Five spins coupled to three boson modes

X and Z are Pauli matrices, a string is a product of them, and a₁, a₂ and a₃ annihilate bosons. Enclose the lowest eigenvalue E₀ of
  (a) H = Z₁Z₃ − 2Z₂Z₃ − 4X₁ − X₂ − 3X₃ − 2X₄ − 4X₅ + a₁†a₁ + (a₁ + a₁†)(2Z₁ + 2Z₃ + 2Z₄ + Z₅) + a₂†a₂ + (a₂ + a₂†)(Z₂ + Z₃ + Z₄) + a₃†a₃ + (a₃ + a₃†)(2Z₂ + Z₃ + Z₄ + 2Z₅)
  (b) H = Z₁Z₃ − 2Z₂Z₃ − 4X₁ − 2X₂ − 4X₃ − 4X₄ − X₅ + a₁†a₁ + (a₁ + a₁†)(Z₁ + Z₃ + Z₄ + Z₅) + a₂†a₂ + (a₂ + a₂†)(2Z₂ + 2Z₃ + Z₄) + a₃†a₃ + (a₃ + a₃†)(−Z₂ + 2Z₃ + Z₄ + Z₅)
  (c) H = −Z₁Z₃ − Z₂Z₃ − 2X₁ − X₂ − 3X₃ − 3X₄ − 4X₅ + 4a₁†a₁ + (a₁ + a₁†)(2Z₁ + 2Z₃ + Z₄ + 2Z₅) + 2a₂†a₂ + (a₂ + a₂†)(Z₂ − Z₃ − Z₄) + a₃†a₃ + (a₃ + a₃†)(Z₂ − Z₃ − Z₄ + 2Z₅)

Bounds are rounded outwards (lower ones down, upper ones up). Percentages come from the rounded numbers as printed.

(a) A mode of frequency ω that couples to a spin operator Q has ωa†a + (a + a†)Q = ω(a + Q/ω)†(a + Q/ω) − Q²/ω. The first term is nonnegative, and is dropped. Here Q²/ω is
  (2Z₁ + 2Z₃ + 2Z₄ + Z₅)²/1 = 13 + 8Z₁Z₃ + 8Z₁Z₄ + 4Z₁Z₅ + 8Z₃Z₄ + 4Z₃Z₅ + 4Z₄Z₅, for a₁
  (Z₂ + Z₃ + Z₄)²/1 = 3 + 2Z₂Z₃ + 2Z₂Z₄ + 2Z₃Z₄, for a₂
  (2Z₂ + Z₃ + Z₄ + 2Z₅)²/1 = 10 + 4Z₂Z₃ + 4Z₂Z₄ + 8Z₂Z₅ + 2Z₃Z₄ + 4Z₃Z₅ + 4Z₄Z₅, for a₃
so H ≥ −26 + K, with K = −7Z₁Z₃ − 8Z₂Z₃ − 4X₁ − X₂ − 3X₃ − 2X₄ − 4X₅ − 8Z₁Z₄ − 4Z₁Z₅ − 12Z₃Z₄ − 8Z₃Z₅ − 8Z₄Z₅ − 6Z₂Z₄ − 8Z₂Z₅. On any set of mutually anticommuting strings P, Σ⟨P⟩² ≤ 1, because the operator Σ⟨P⟩P has the mean Σ⟨P⟩² and squares to that same number. These inequalities can be added with weights. The weighted sets
  4 × {Z₁Z₃, X₁}
  3 × {Z₂Z₃, X₂}
  1 × {Z₂Z₃, X₃}
  4 × {X₁, Z₁Z₄}
  3 × {X₄, Z₂Z₄}
  6 × {X₃, Z₃Z₄}
  2 × {X₁, Z₁Z₅}
  4 × {X₅, Z₂Z₅}
  4 × {X₅, Z₃Z₅}
  2 × {X₄, Z₄Z₅}
  2 × {X₅, Z₄Z₅}
add up to 4⟨Z₁Z₃⟩² + 4⟨Z₂Z₃⟩² + 10⟨X₁⟩² + 3⟨X₂⟩² + 7⟨X₃⟩² + 5⟨X₄⟩² + 10⟨X₅⟩² + 4⟨Z₁Z₄⟩² + 2⟨Z₁Z₅⟩² + 6⟨Z₃Z₄⟩² + 4⟨Z₃Z₅⟩² + 4⟨Z₄Z₅⟩² + 3⟨Z₂Z₄⟩² + 4⟨Z₂Z₅⟩² ≤ 35. By Cauchy–Schwarz, with each squared coupling divided by its coefficient in that sum,
  ⟨K⟩² ≤ 35·(49/4 + 64/4 + 16/10 + 1/3 + 9/7 + 4/5 + 16/10 + 64/4 + 16/2 + 144/6 + 64/4 + 64/4 + 36/3 + 64/4) = 59585/12,
so E₀ ≥ −96.4658.

For an upper bound, give the spins (⟨Z⟩, ⟨X⟩) = (0.96, 0.28), (1, 0), (1, 0), (1, 0), (1, 0), so that ⟨Q⟩ is 6.92 for a₁, 3 for a₂ and 6 for a₃. A coherent state with a = −⟨Q⟩/ω adds −⟨Q⟩²/ω, and ⟨H⟩ = 0.96 − 2 − 4·0.28 − 47.8864 − 9 − 36 = −95.0464.

Hence −96.4658 ≤ E₀ ≤ −95.0464, a gap of 1.5% of the trial energy's depth below the mean over all spin states with no bosons (at 0).

(b) Here Q²/ω is
  (Z₁ + Z₃ + Z₄ + Z₅)²/1 = 4 + 2Z₁Z₃ + 2Z₁Z₄ + 2Z₁Z₅ + 2Z₃Z₄ + 2Z₃Z₅ + 2Z₄Z₅, for a₁
  (2Z₂ + 2Z₃ + Z₄)²/1 = 9 + 8Z₂Z₃ + 4Z₂Z₄ + 4Z₃Z₄, for a₂
  (−Z₂ + 2Z₃ + Z₄ + Z₅)²/1 = 7 − 4Z₂Z₃ − 2Z₂Z₄ − 2Z₂Z₅ + 4Z₃Z₄ + 4Z₃Z₅ + 2Z₄Z₅, for a₃
so H ≥ −20 + K, with K = −Z₁Z₃ − 6Z₂Z₃ − 4X₁ − 2X₂ − 4X₃ − 4X₄ − X₅ − 2Z₁Z₄ − 2Z₁Z₅ − 10Z₃Z₄ − 6Z₃Z₅ − 4Z₄Z₅ − 2Z₂Z₄ + 2Z₂Z₅. The weighted sets
  1 × {Z₁Z₃, X₁}
  5 × {Z₂Z₃, X₂}
  2 × {X₁, Z₁Z₄}
  2 × {X₄, Z₂Z₄}
  5 × {X₃, Z₃Z₄}
  4 × {X₄, Z₃Z₄}
  2 × {X₁, Z₁Z₅}
  2 × {X₅, Z₂Z₅}
  5 × {X₃, Z₃Z₅}
  1 × {X₅, Z₃Z₅}
  4 × {X₄, Z₄Z₅}
add up to ⟨Z₁Z₃⟩² + 5⟨Z₂Z₃⟩² + 5⟨X₁⟩² + 5⟨X₂⟩² + 10⟨X₃⟩² + 10⟨X₄⟩² + 3⟨X₅⟩² + 2⟨Z₁Z₄⟩² + 2⟨Z₁Z₅⟩² + 9⟨Z₃Z₄⟩² + 6⟨Z₃Z₅⟩² + 4⟨Z₄Z₅⟩² + 2⟨Z₂Z₄⟩² + 2⟨Z₂Z₅⟩² ≤ 33. By Cauchy–Schwarz,
  ⟨K⟩² ≤ 33·(1 + 36/5 + 16/5 + 4/5 + 16/10 + 16/10 + 1/3 + 4/2 + 4/2 + 100/9 + 36/6 + 16/4 + 4/2 + 4/2) = 22198/15,
so E₀ ≥ −58.4691.

For an upper bound, give the spins (⟨Z⟩, ⟨X⟩) = (−0.8, 0.6), (−1, 0), (−1, 0), (−0.96, 0.28), (−1, 0), so that ⟨Q⟩ is −3.76 for a₁, −4.96 for a₂ and −2.96 for a₃. Then ⟨H⟩ = (−0.8)·(−1) − 2·(−1)·(−1) − 4·0.6 − 4·0.28 − 14.1376 − 24.6016 − 8.7616 = −52.2208.

Hence −58.4691 ≤ E₀ ≤ −52.2208, a gap of 12% of the trial energy's depth below the mean over all spin states with no bosons (at 0).

(c) Here Q²/ω is
  (2Z₁ + 2Z₃ + Z₄ + 2Z₅)²/4 = 13/4 + 2Z₁Z₃ + Z₁Z₄ + 2Z₁Z₅ + Z₃Z₄ + 2Z₃Z₅ + Z₄Z₅, for a₁
  (Z₂ − Z₃ − Z₄)²/2 = 3/2 − Z₂Z₃ − Z₂Z₄ + Z₃Z₄, for a₂
  (Z₂ − Z₃ − Z₄ + 2Z₅)²/1 = 7 − 2Z₂Z₃ − 2Z₂Z₄ + 4Z₂Z₅ + 2Z₃Z₄ − 4Z₃Z₅ − 4Z₄Z₅, for a₃
so H ≥ −47/4 + K, with K = −3Z₁Z₃ + 2Z₂Z₃ − 2X₁ − X₂ − 3X₃ − 3X₄ − 4X₅ − Z₁Z₄ − 2Z₁Z₅ − 4Z₃Z₄ + 2Z₃Z₅ + 3Z₄Z₅ + 3Z₂Z₄ − 4Z₂Z₅. The weighted sets
  3 × {Z₁Z₃, X₁}
  2 × {Z₂Z₃, X₂}
  1 × {X₁, Z₁Z₄}
  3 × {X₄, Z₂Z₄}
  4 × {X₃, Z₃Z₄}
  2 × {X₅, Z₁Z₅}
  4 × {X₅, Z₂Z₅}
  1 × {X₃, Z₃Z₅}
  1 × {X₅, Z₃Z₅}
  3 × {X₄, Z₄Z₅}
add up to 3⟨Z₁Z₃⟩² + 2⟨Z₂Z₃⟩² + 4⟨X₁⟩² + 2⟨X₂⟩² + 5⟨X₃⟩² + 6⟨X₄⟩² + 7⟨X₅⟩² + ⟨Z₁Z₄⟩² + 2⟨Z₁Z₅⟩² + 4⟨Z₃Z₄⟩² + 2⟨Z₃Z₅⟩² + 3⟨Z₄Z₅⟩² + 3⟨Z₂Z₄⟩² + 4⟨Z₂Z₅⟩² ≤ 24. By Cauchy–Schwarz,
  ⟨K⟩² ≤ 24·(9/3 + 4/2 + 4/4 + 1/2 + 9/5 + 9/6 + 16/7 + 1 + 4/2 + 16/4 + 4/2 + 9/3 + 9/3 + 16/4) = 26112/35,
so E₀ ≥ −39.0641.

For an upper bound, give the spins (⟨Z⟩, ⟨X⟩) = (0.8, 0.6), (−1, 0), (0.96, 0.28), (0.96, 0.28), (−0.96, 0.28), so that ⟨Q⟩ is 2.56 for a₁, −2.92 for a₂ and −4.84 for a₃. Then ⟨H⟩ = −0.8·0.96 − (−1)·0.96 − 2·0.6 − 3·0.28 − 3·0.28 − 4·0.28 − 0.25·6.5536 − 0.5·8.5264 − 23.4256 = −33.1352.

Hence −39.0641 ≤ E₀ ≤ −33.1352, a gap of 18% of the trial energy's depth below the mean over all spin states with no bosons (at 0).